Exactly solvable pieces for the spin-3/2 Heisenberg model on the frustrated bilayer Lieb lattice, J = (1, 1/3, 1/2, 1)

Spins 3/2 sit on the infinite frustrated bilayer Lieb lattice. Its 2D cell has six sites (A1, A2, B1 to B4), and B1(0,−1) is B1 shifted by (0,−1) cells. Each cell's 19 bonds form four symmetry classes:
class 1, J₁ = 1: A1–B1, A1–B1(0,−1), A1–B4, A1–B4(−1,0), A2–B2, A2–B2(0,−1), A2–B3, A2–B3(−1,0) (in a layer, making separate nets)
class 2, J₂ = 1/3: A1–A2 (rungs, making dimers)
class 3, J₃ = 1/2: B1–B2, B3–B4 (rungs, making dimers)
class 4, J₄ = 1: A1–B2, A1–B2(0,−1), A1–B3, A1–B3(−1,0), A2–B1, A2–B1(0,−1), A2–B4, A2–B4(−1,0) (diagonals between the layers, making separate nets)
H = Σ J Sᵢ·Sⱼ counts each bond once, with ħ = 1. Bound the ground-state energy per site, e.

Decimal bounds are rounded outwards (lower ones down, upper ones up). Gaps and percentages come from the printed numbers.

Let cₖ be the mean of ⟨S·S⟩ over class k. The classes have 4/3, 1/6, 1/3 and 4/3 bonds per site, so e = (4/3)c₁ + (1/18)c₂ + (1/6)c₃ + (4/3)c₄. An operator inequality on a small piece, averaged over its symmetry copies, constrains c₁, c₂, c₃ and c₄ in any state. Minimizing e under such constraints gives a lower bound. A piece's sites are numbered as listed, and a sum of spins shares its letter with its quantum number.

Single bonds allow −15/4 ≤ c₁, c₂, c₃, c₄ ≤ 9/4, so e ≥ −65/6, with the optimum c = (−15/4, −15/4, −15/4, −15/4).

Stars.
(a) On the five-arm star {B1, A1, A2, B2, A1(0,1), A2(0,1)}, K = S₂+…+S₆ and T = S₁+K give S₁·K = (1/2)T(T+1) − (1/2)K(K+1) − 15/8, with minimum −51/4 at (K, T) = (15/2, 6) (next −45/4 at (13/2, 5), then −39/4 at (11/2, 4)). Its bonds 1–2, 1–5 (class 1), 1–4 (class 3) and 1–3, 1–6 (class 4) give 2c₁ + c₃ + 2c₄ ≥ −51/4, which the last optimum's −75/4 violates.
(b) On the eight-arm star {A1, B1, B2, B3, B4, B1(0,−1), B2(0,−1), B3(−1,0), B4(−1,0)}, K = S₂+…+S₉ and T = S₁+K give S₁·K = (1/2)T(T+1) − (1/2)K(K+1) − 15/8, with minimum −39/2 at (K, T) = (12, 21/2) (next −18 at (11, 19/2), then −33/2 at (10, 17/2)). Its bonds 1–2, 1–5, 1–6, 1–9 (class 1) and 1–3, 1–4, 1–7, 1–8 (class 4) give 4c₁ + 4c₄ ≥ −39/2, which the last optimum's −30 violates.
(c) On the nine-arm star {A1, A2, B1, B2, B3, B4, B1(0,−1), B2(0,−1), B3(−1,0), B4(−1,0)}, K = S₂+…+S₁₀ and T = S₁+K give S₁·K = (1/2)T(T+1) − (1/2)K(K+1) − 15/8, with minimum −87/4 at (K, T) = (27/2, 12) (next −81/4 at (25/2, 11), then −75/4 at (23/2, 10)). Its bonds 1–3, 1–6, 1–7, 1–10 (class 1), 1–2 (class 2) and 1–4, 1–5, 1–8, 1–9 (class 4) give 4c₁ + c₂ + 4c₄ ≥ −87/4, which the last optimum's −135/4 violates.
By (a), (b) and (c), e = (1/6)(2c₁ + c₃ + 2c₄) + (7/36)(4c₁ + 4c₄) + (1/18)(4c₁ + c₂ + 4c₄) ≥ −17/8 − 91/24 − 29/24 = −57/8, now at c = (−9/4, −9/4, −3, −21/8).

Simplices.
(d) On the tetrahedron {A1, A2, B1, B2}, T = S₁+S₂+S₃+S₄ gives S₁·S₂ + S₁·S₃ + S₁·S₄ + S₂·S₃ + S₂·S₄ + S₃·S₄ = (1/2)T(T+1) − 15/2, with minimum −15/2 at T = 0 (next −13/2 at 1, then −9/2 at 2). Its bonds 1–3, 2–4 (class 1), 1–2 (class 2), 3–4 (class 3) and 1–4, 2–3 (class 4) give 2c₁ + c₂ + c₃ + 2c₄ ≥ −15/2, which the last optimum's −15 violates.
By c₂ ≤ 9/4, (b) and (d), e = (1/9)(−c₂) + (1/4)(4c₁ + 4c₄) + (1/6)(2c₁ + c₂ + c₃ + 2c₄) ≥ −1/4 − 39/8 − 5/4 = −51/8, now at c = (−9/4, 9/4, 0, −21/8).

Complete multipartite pieces gain nothing, as c = (−9/4, 9/4, 0, −21/8) still satisfies all 3 inequalities kept for these pieces, which aren't listed here.

Pieces with weighted inner bonds.
(e) On the 6-site piece {A1, A2, B1, B2, B3, B4}, K = S₁+S₂, L = S₃+S₄+S₅+S₆ and T = K+L give 3K·L + 7S₁·S₂ = (3/2)T(T+1) − (3/2)L(L+1) + 2K(K+1) − 105/4, with minimum −189/4 at (K, L, T) = (2, 6, 4) and (3, 6, 3) (next −165/4 at (2, 5, 3)). Its bonds 1–3, 1–6, 2–4, 2–5 (class 1), 1–2 (class 2) and 1–4, 1–5, 2–3, 2–6 (class 4), counted with their weights, give 12c₁ + 7c₂ + 12c₄ ≥ −189/4, which the last optimum's −171/4 satisfies.
(f) On the four-triangle windmill {A1, B1, B2, B3, B4, B1(0,−1), B2(0,−1), B3(−1,0), B4(−1,0)}, K = S₂+S₃, L = S₄+S₅, M = S₆+S₇, N = S₈+S₉, P = K+L+M+N and T = S₁+P give 2S₁·P + S₈·S₉ + S₆·S₇ + S₄·S₅ + S₂·S₃ = T(T+1) − P(P+1) + (1/2)N(N+1) + (1/2)M(M+1) + (1/2)L(L+1) + (1/2)K(K+1) − 75/4, with minimum −30 at (K, L, M, N, P, T) = (2, 2, 2, 2, 8, 13/2), (2, 2, 2, 3, 9, 15/2), (2, 2, 3, 3, 10, 17/2), (2, 3, 3, 3, 11, 19/2) and (3, 3, 3, 3, 12, 21/2) (next −29), up to swapping like groups of sites. Its four class-1, four class-3 and four class-4 bonds, counted with their weights, give 8c₁ + 4c₃ + 8c₄ ≥ −30, which the last optimum's −39 violates.
By (b), (e) and (f), e = (19/84)(4c₁ + 4c₄) + (1/126)(12c₁ + 7c₂ + 12c₄) + (1/24)(8c₁ + 4c₃ + 8c₄) ≥ −247/56 − 3/8 − 5/4 = −169/28, now at c = (−285/112, 45/28, 9/4, −261/112).

Trial states give upper bounds.
Put B1, B2, B3 and B4 down and A1 and A2 up in every cell. Then 8 of 8, 0 of 1, 0 of 2 and 8 of 8 bonds are antiparallel, so c = (−9/4, 9/4, 9/4, −9/4) and e ≤ −11/2 = −5.5.
On each antiparallel bond, with i up and j down, now apply exp(−2iθ SˣᵢSʸⱼ), and write s = sin θ, u = cos θ. These gates commute, and a partner of spin S shortens a site's mean spin by u^(2S). Summing 2S over a site's partners gives m = 24 (A1, A2) and 12 (B1, B2, B3, B4). With g = uᵐ⁻¹, a gated bond's ⟨S·S⟩ is multiplied by gᵢgⱼ + s(gᵢ + gⱼ), and any other's by u^(2S) for each partner that its ends don't share:
  c₁ = −(9/4)u³⁴ − (9/4)su¹¹ − (9/4)su²³
  c₂ = 9/4
  c₃ = 9/4
  c₄ = −(9/4)u³⁴ − (9/4)su¹¹ − (9/4)su²³
At s = 0.06, c ≈ (−2.37806, 2.25, 2.25, −2.37806) and e ≤ −5.8414.

Each row keeps the pieces above it, except in the last column. Gaps run from the exact fractions above to the −5.8414 of the gated state, relative to its magnitude.
pieces added | inequalities kept for these pieces (the strongest for each left side) | e ≥ | gap | e ≥ from these and single bonds
single bonds | 8 | −10.8334 | 85% | −10.8334
stars | 27 | −7.1250 | 22% | −7.1250
simplices | 3 | −6.3750 | 9.1% | −7.5000
complete multipartite pieces | 3 | −6.3750 | 9.1% | −7.3125
pieces with weighted inner bonds | 564 | −6.0358 | 3.3% | −6.0358
The last column also rests on:
  c₂ + c₃ + 2c₄ ≥ −12, from equal weights on the square {A1, B1, A2, B2} (opposite corners first)
  2c₁ + c₂ + c₃ ≥ −12, from equal weights on the square {A1, B2, A2, B1} (opposite corners first)
  8c₁ + 8c₄ ≥ −39, from equal weights on the complete bipartite graph of 2 + 8 sites {A1, A2, B1, B2, B3, B4, B1(0,−1), B2(0,−1), B3(−1,0), B4(−1,0)}
  for simplices, e = (11/18)(−c₂) + (1/2)(−c₃) + (2/3)(2c₁ + c₂ + c₃ + 2c₄) ≥ −11/8 − 9/8 − 5 = −15/2
  for complete multipartite pieces, e = (1/9)c₃ + (1/36)(c₂ + c₃ + 2c₄) + (1/36)(2c₁ + c₂ + c₃) + (23/144)(8c₁ + 8c₄) ≥ −5/12 − 1/3 − 1/3 − 299/48 = −117/16
  for pieces with weighted inner bonds, e = (19/42)(−c₃) + (1/126)(12c₁ + 7c₂ + 12c₄) + (13/84)(8c₁ + 4c₃ + 8c₄) ≥ −57/56 − 3/8 − 65/14 = −169/28
Of the inequalities kept in all rows together, 588 aren't printed above, as no bound in the table needs them.

So −6.0358 ≤ e ≤ −5.8414. The gated state leaves slack 0.4755 in (b), 5.9266 in (e) and 0.9510 in (f). Multiplied by 19/84, 1/126 and 1/24, that is 55%, 24% and 20% of the gap of 0.1944 (99% in all, owing to rounding). With e ≤ −5.8414, single bonds and the lettered inequalities force c₁ ≤ −0.910; c₂ ≥ 1.238; c₃ ≥ 1.820; c₄ ≤ −0.910.